Ground-state bootstrap of a circuit of four Josephson junctions on three islands

Superconducting islands 1, 2 and 3 and the ground, 0, are joined by the junctions 1–0 (area 0.5), 2–0 (two pairs at a time), 2–3 (flux phase π/2) and 3–0 (area 0.5). A junction of the default area, 1, has capacitance C and Josephson energy 4, in units of e²/2C. A further capacitance 0.5C joins each of 1–2 and 2–3. H = 4nᵀc⁻¹n + V, where c is the capacitance matrix in units of C, nⱼ = −i ∂/∂φⱼ counts Cooper pairs, with no cut-off, and
  V = −2 cos φ₁ − 2 cos φ₃ − 4 cos 2φ₂ + 4 sin(φ₂ − φ₃).
Bound the ground energy E₀ on both sides.

Bounds are rounded outwards (lower ones down, upper ones up). Gaps and growth factors come from the printed numbers.

Here c = [1, −0.5, 0; −0.5, 3, −1.5; 0, −1.5, 2], so the charging energy is (60n₁² + 32n₁n₂ + 24n₁n₃ + 32n₂² + 48n₂n₃ + 44n₃²)/13. The ground state is invariant under (φ₁, φ₂, φ₃) → (−φ₁, −φ₂ + π, −φ₃). For an angle θ, write i[H, θ] = 2κm with [θ, m] = i, and V′ = i[m, V]. The stationarity of m sin tθ is the recursion 2κt⟨m cos tθ m⟩ = ⟨V′ sin tθ⟩ − ½κt³⟨cos tθ⟩. For instance, at t = 1:
  θ = φ₁: κ = 60/13, m = (15n₁ + 4n₂ + 3n₃)/15, V′ = (30 sin φ₁ + 6 sin φ₃ + 32 sin 2φ₂ + 4 cos(φ₂ − φ₃))/15
    ⟨m cos θ m⟩ = (195 − 450⟨cos φ₁⟩ − 195⟨cos 2φ₁⟩ − 39⟨cos(φ₁ + φ₃)⟩ + 39⟨cos(φ₁ − φ₃)⟩ − 208⟨cos(φ₁ + 2φ₂)⟩ + 26⟨sin(φ₁ + φ₂ − φ₃)⟩ + 26⟨sin(φ₁ − φ₂ + φ₃)⟩ + 208⟨cos(φ₁ − 2φ₂)⟩)/1800
  θ = 2φ₂: κ = 128/13, m = 0.25n₁ + 0.5n₂ + 0.375n₃, V′ = 0.5 sin φ₁ + 0.75 sin φ₃ + 4 sin 2φ₂ + 0.5 cos(φ₂ − φ₃)
    ⟨m cos θ m⟩ = (208 − 512⟨cos 2φ₂⟩ + 26⟨sin(φ₂ + φ₃)⟩ − 26⟨cos(φ₁ + 2φ₂)⟩ + 26⟨cos(φ₁ − 2φ₂)⟩ − 39⟨cos(2φ₂ + φ₃)⟩ + 39⟨cos(2φ₂ − φ₃)⟩ − 208⟨cos 4φ₂⟩ + 26⟨sin(3φ₂ − φ₃)⟩)/2048

For a real periodic F, H is the local energy ε = (H exp F)/exp F plus a positive form in the operators ∂ⱼ − ∂ⱼF. Take
  F = 0.3 cos φ₁ + 0.2 cos φ₃ + 0.3 cos 2φ₂ − 0.6 sin(φ₂ − φ₃)
  ∂₁F = −0.3 sin φ₁
  ∂₂F = −0.6 sin 2φ₂ − 0.6 cos(φ₂ − φ₃)
  ∂₃F = −0.2 sin φ₃ + 0.6 cos(φ₂ − φ₃)
  ε = (−719 − 400 cos φ₁ + 120 sin φ₂ − 860 cos φ₃ + 135 cos 2φ₁ + 36 cos(φ₁ + φ₃) − 36 cos(φ₁ − φ₃) − 680 cos 2φ₂ − 144 sin(φ₂ + φ₃) + 1760 sin(φ₂ − φ₃) + 44 cos 2φ₃ + 144 cos(φ₁ + 2φ₂) − 36 sin(φ₁ + φ₂ − φ₃) − 36 sin(φ₁ − φ₂ + φ₃) − 144 cos(φ₁ − 2φ₂) + 144 cos(2φ₂ + φ₃) − 144 cos(2φ₂ − φ₃) − 120 sin(φ₂ − 2φ₃) + 288 cos 4φ₂ − 144 sin(3φ₂ − φ₃) − 252 cos(2φ₂ − 2φ₃))/650
A sum of squares proves ε ≥ −5.5, so E₀ ≥ −5.5. With more harmonics,
  F = 0.28 cos φ₁ + 0.26 cos φ₃ + 0.36 cos 2φ₂ − 0.95 sin(φ₂ − φ₃) − 0.02 cos 4φ₂ + 0.07 cos(2φ₂ − 2φ₃)
  ε = (−125727 − 46000 cos φ₁ + 24700 sin φ₂ − 72800 cos φ₃ + 11760 cos 2φ₁ + 4368 cos(φ₁ + φ₃) − 4368 cos(φ₁ − φ₃) − 20384 cos 2φ₂ − 27360 sin(φ₂ + φ₃) + 108380 sin(φ₂ − φ₃) + 3404 cos 2φ₃ + 16128 cos(φ₁ + 2φ₂) − 5320 sin(φ₁ + φ₂ − φ₃) − 5320 sin(φ₁ − φ₂ + φ₃) − 16128 cos(φ₁ − 2φ₂) + 22464 cos(2φ₂ + φ₃) − 26104 cos(2φ₂ − φ₃) − 24700 sin(φ₂ − 2φ₃) − 9728 cos 4φ₂ + 3040 sin(3φ₂ + φ₃) − 27360 sin(3φ₂ − φ₃) + 448 cos(2φ₂ + 2φ₃) − 23975 cos(2φ₂ − 2φ₃) − 1792 cos(φ₁ + 4φ₂) + 784 cos(φ₁ + 2φ₂ − 2φ₃) − 784 cos(φ₁ − 2φ₂ + 2φ₃) + 1792 cos(φ₁ − 4φ₂) − 2496 cos(4φ₂ + φ₃) + 2496 cos(4φ₂ − φ₃) + 3640 cos(2φ₂ − 3φ₃) − 9216 cos 6φ₂ + 3040 sin(5φ₂ − φ₃) + 4032 cos(4φ₂ − 2φ₃) − 18620 sin(3φ₂ − 3φ₃) + 512 cos 8φ₂ − 448 cos(6φ₂ − 2φ₃) + 1372 cos(4φ₂ − 4φ₃))/65000
Now ε ≥ −5, so E₀ ≥ −5.

At level L, an operator O combines products of up to L of V's exponentials, and of up to L − 1 with one nⱼ. Every state has ⟨O†O⟩ ≥ 0, and the ground state is stationary and has ⟨O†[H, O]⟩ ≥ 0 too. The least and greatest ⟨H⟩ that they allow bound E₀, by exactly checked semidefinite duals. The gap is from the lower bound to the best trial energy, relative to the energy gained from V, −E₀ ≈ 3.66.

L | operators | lower, from ⟨O†O⟩ alone | lower | upper | gap | seconds
1 | 12 | −5.54 | −5.01 | none | 0.37 | 0.1
2 | 68 | −3.738 | −3.680 | −0.81 | 0.0055 | 12

Trial states give E₀ ≤ −2.39 (a product state) and E₀ ≤ −3.660 (all |nⱼ| ≤ 9). With constraints left out at level 2:

restriction | lower | distance from the best trial energy grows by
⟨O†[H, O]⟩ ≥ 0 only at level 1, stationarity kept | −3.728 | ×3.4
no new operator uses φ₁ | −3.750 | ×4.5
no new operator uses φ₃ | −3.77 | ×5.5

The constraints bound other means too. The last two columns are uncertified.

mean of | certified at level 2, with ⟨H⟩ ≤ the trial energy | an optimum of ⟨O†O⟩ ≥ 0 at level 1 | product state
cos φ₁ | [0.355, 0.434] | 0.51 | 0.38
cos 2φ₂ | [0.316, 0.376] | 0.53 | 0.45
sin(φ₂ − φ₃) | [−0.721, −0.695] | −0.77 | −0.45
cos φ₃ | [0.340, 0.415] | 0.71 | 0.41

Second-order perturbation theory gives −5.55, which is provably too low. The harmonic approximation min V + ½Σω, with min V ≈ −10.568 and ω ≈ 3.93, 4.32, 9.17, gives −1.858, which is provably too high.